Making a bootstrap see the offset charge of a circuit of four Josephson junctions on three islands

Superconducting islands 1, 2 and 3 and the ground, 0, are joined by the junctions 1–0 (area 0.5), 2–0 (area 2), 2–3 (area 0.5, two pairs at a time) and 3–0. A junction of the default area, 1, has capacitance C and Josephson energy 1, in units of e²/2C. A further capacitance C joins each of 1–2 and 2–3. H = 4(n − g)ᵀc⁻¹(n − g) + V, where c is the capacitance matrix in units of C, nⱼ = −i ∂/∂φⱼ counts Cooper pairs, with no cut-off, the offset charges are g = (0.5, 0.5, 0.5), and
  V = −0.5 cos φ₁ − 2 cos φ₂ − cos φ₃ − 0.5 cos(2φ₂ − 2φ₃).
Bound the ground energy E₀.

Bounds, including those on the charging energy, ε and the shift, are rounded outwards (lower ones down, upper ones up). Gaps and percentages come from the printed numbers.

Here c = [1.5, −1, 0; −1, 4.5, −1.5; 0, −1.5, 2.5], so the charging energy at g = 0 is (36n₁² + 20n₁n₂ + 12n₁n₃ + 15n₂² + 18n₂n₃ + 23n₃²)/11. With the offsets it is (36n₁² + 20n₁n₂ + 12n₁n₃ + 15n₂² + 18n₂n₃ + 23n₃² − 52n₁ − 34n₂ − 38n₃ + 31)/11. With uⱼ = exp(iφⱼ), n − g has the same commutators as n, so squares alone can't prove more than the ground energy at g = 0. But charges are integers, which makes each of these products P nonnegative:
  n₁(n₁ − 1), n₂(n₂ − 1), n₃(n₃ − 1), (n₁ + n₂ − 1)(n₁ + n₂ − 2), (n₁ + n₃ − 1)(n₁ + n₃ − 2), (n₂ + n₃ − 1)(n₂ + n₃ − 2), (n₁ − n₃)(n₁ − n₃ − 1), (n₁ − n₂)(n₁ − n₂ − 1), (n₂ − n₃)(n₂ − n₃ − 1), (n₁ + n₂ + n₃ − 1)(n₁ + n₂ + n₃ − 2)

Subtracting
  2.3n₁(n₁ − 1) + 0.7n₃(n₃ − 1)
leaves the charging energy (107n₁² + 200n₁n₂ + 120n₁n₃ + 150n₂² + 180n₂n₃ + 153n₃² − 267n₁ − 340n₂ − 303n₃ + 310)/110, which is at least 0.75 for all real n. Its offset can only raise the energy, so E₀ ≥ 0.75 + min ε, where ε is the local energy of any exp F under (107n₁² + 200n₁n₂ + 120n₁n₃ + 150n₂² + 180n₂n₃ + 153n₃²)/110 + V. Take
  F = 0.2 cos φ₁ + 0.6 cos φ₂ + 0.4 cos φ₃ + 0.1 cos(2φ₂ − 2φ₃)
  ∂₁F = −0.2 sin φ₁
  ∂₂F = −0.6 sin φ₂ − 0.2 sin(2φ₂ − 2φ₃)
  ∂₃F = −0.4 sin φ₃ + 0.2 sin(2φ₂ − 2φ₃)
  ε = (−2192 − 1680 cos φ₁ − 6500 cos φ₂ − 2440 cos φ₃ + 107 cos 2φ₁ + 600 cos(φ₁ + φ₂) + 240 cos(φ₁ + φ₃) − 240 cos(φ₁ − φ₃) − 600 cos(φ₁ − φ₂) + 1350 cos 2φ₂ + 1080 cos(φ₂ + φ₃) − 1080 cos(φ₂ − φ₃) + 612 cos 2φ₃ − 252 cos(2φ₂ − φ₃) − 360 cos(φ₂ − 2φ₃) − 290 cos(2φ₂ − 2φ₃) + 80 cos(φ₁ + 2φ₂ − 2φ₃) − 80 cos(φ₁ − 2φ₂ + 2φ₃) + 360 cos(3φ₂ − 2φ₃) + 252 cos(2φ₂ − 3φ₃) + 123 cos(4φ₂ − 4φ₃))/5500
A sum of squares proves ε ≥ −2.16, so E₀ ≥ −1.41. With more harmonics,
  F = 0.25 cos φ₁ + 0.75 cos φ₂ + 0.41 cos φ₃ − 0.04 cos 2φ₂ − 0.01 cos(φ₂ + φ₃) + 0.42 cos(φ₂ − φ₃) + 0.04 cos(2φ₂ − 2φ₃)
  ε = (−1402745 − 565000 cos φ₁ − 2167046 cos φ₂ − 1287400 cos φ₃ + 66875 cos 2φ₁ + 375000 cos(φ₁ + φ₂) + 123000 cos(φ₁ + φ₃) − 123000 cos(φ₁ − φ₃) − 375000 cos(φ₁ − φ₂) + 364002 cos 2φ₂ + 497220 cos(φ₂ + φ₃) + 393204 cos(φ₂ − φ₃) + 264621 cos 2φ₃ − 40000 cos(φ₁ + 2φ₂) − 8000 cos(φ₁ + φ₂ + φ₃) + 84000 cos(φ₁ + φ₂ − φ₃) − 84000 cos(φ₁ − φ₂ + φ₃) + 8000 cos(φ₁ − φ₂ − φ₃) + 40000 cos(φ₁ − 2φ₂) − 180000 cos 3φ₂ − 95040 cos(2φ₂ + φ₃) + 395712 cos(2φ₂ − φ₃) − 19926 cos(φ₂ + 2φ₃) + 144972 cos(φ₂ − 2φ₃) + 9600 cos 4φ₂ + 3840 cos(3φ₂ + φ₃) − 40272 cos(3φ₂ − φ₃) + 483 cos(2φ₂ + 2φ₃) − 489428 cos(2φ₂ − 2φ₃) − 48 cos(φ₂ − 3φ₃) + 16000 cos(φ₁ + 2φ₂ − 2φ₃) − 16000 cos(φ₁ − 2φ₂ + 2φ₃) + 72000 cos(3φ₂ − 2φ₃) + 41328 cos(2φ₂ − 3φ₃) − 7680 cos(4φ₂ − 2φ₃) + 82656 cos(3φ₂ − 3φ₃) + 7872 cos(4φ₂ − 4φ₃))/2200000
Now ε ≥ −1.91, so E₀ ≥ −1.16. On the charge states (0, 0, 1), (0, 1, 0), (0, 1, 1), (1, 0, 0), (1, 0, 1), (1, 1, 0),
  H = [16/11, 0, −1, 0, −0.25, 0; 0, 12/11, −0.5, 0, 0, −0.25; −1, −0.5, 15/11, 0, 0, 0; 0, 0, 0, 15/11, −0.5, −1; −0.25, 0, 0, −0.5, 12/11, 0; 0, −0.25, 0, −1, 0, 16/11],
and the vector (0.88, 0.74, 1, 1, 0.74, 0.88) gives E₀ ≤ 0.12.

Level L imposes ⟨O†O⟩ ≥ 0 on products of up to L of V's exponentials, or up to L − 1 and one charge, and ⟨O†PO⟩ ≥ 0 on products of up to L − 1. The duals are checked exactly. The gap is the distance to the best upper bound, relative to the shift E₀(g) − E₀(0) ≈ 0.591.

L | free moments | lower bound without P | with P | gap | seconds
1 | 41 | −1.68 | −1.21 | 0.92 | 0.1
2 | 437 | −1.2735 | −0.7058 | 0.066 | 30

A trial state with all |nⱼ| ≤ 9 gives E₀ ≤ −0.667. At g = 0, the last bound without P and a similar trial state put E₀(0) in [−1.2735, −1.2580], so the shift lies in [0.5522, 0.6065].

kept at level 2 (selected cases) | lower bound | part of the full gain
no P | −1.2735 | 0%
only ⟨P⟩ ≥ 0 | −0.8223 | 79.5%
only single islands' P | −0.7058 | 100%
only P = n₁(n₁ − 1) | −0.8026 | 82.9%
only P = n₂(n₂ − 1) | −1.2647 | 1.6%
only P = n₃(n₃ − 1) | −1.1760 | 17.2%
only P = (n₁ + n₂ − 1)(n₁ + n₂ − 2) | −1.2735 | 0%
only P = (n₁ + n₃ − 1)(n₁ + n₃ − 2) | −1.2735 | 0%
only P = (n₂ + n₃ − 1)(n₂ + n₃ − 2) | −1.2735 | 0%
only P = (n₁ + n₂ + n₃ − 1)(n₁ + n₂ + n₃ − 2) | −1.2647 | 1.6%
everything | −0.7058 | 100%

The last optimum without P has ⟨n⟩ = g, and its least ⟨P⟩ is ⟨n₁(n₁ − 1)⟩ = −0.24, which no integer charge allows.

As the first offset varies, with the products P shifted to follow it:

g₁ | E₀, from level 2 and a trial state
0 | [−1.176, −1.141]
0.1 | [−1.151, −1.116]
0.2 | [−1.077, −1.041]
0.3 | [−0.956, −0.920]
0.4 | [−0.803, −0.768]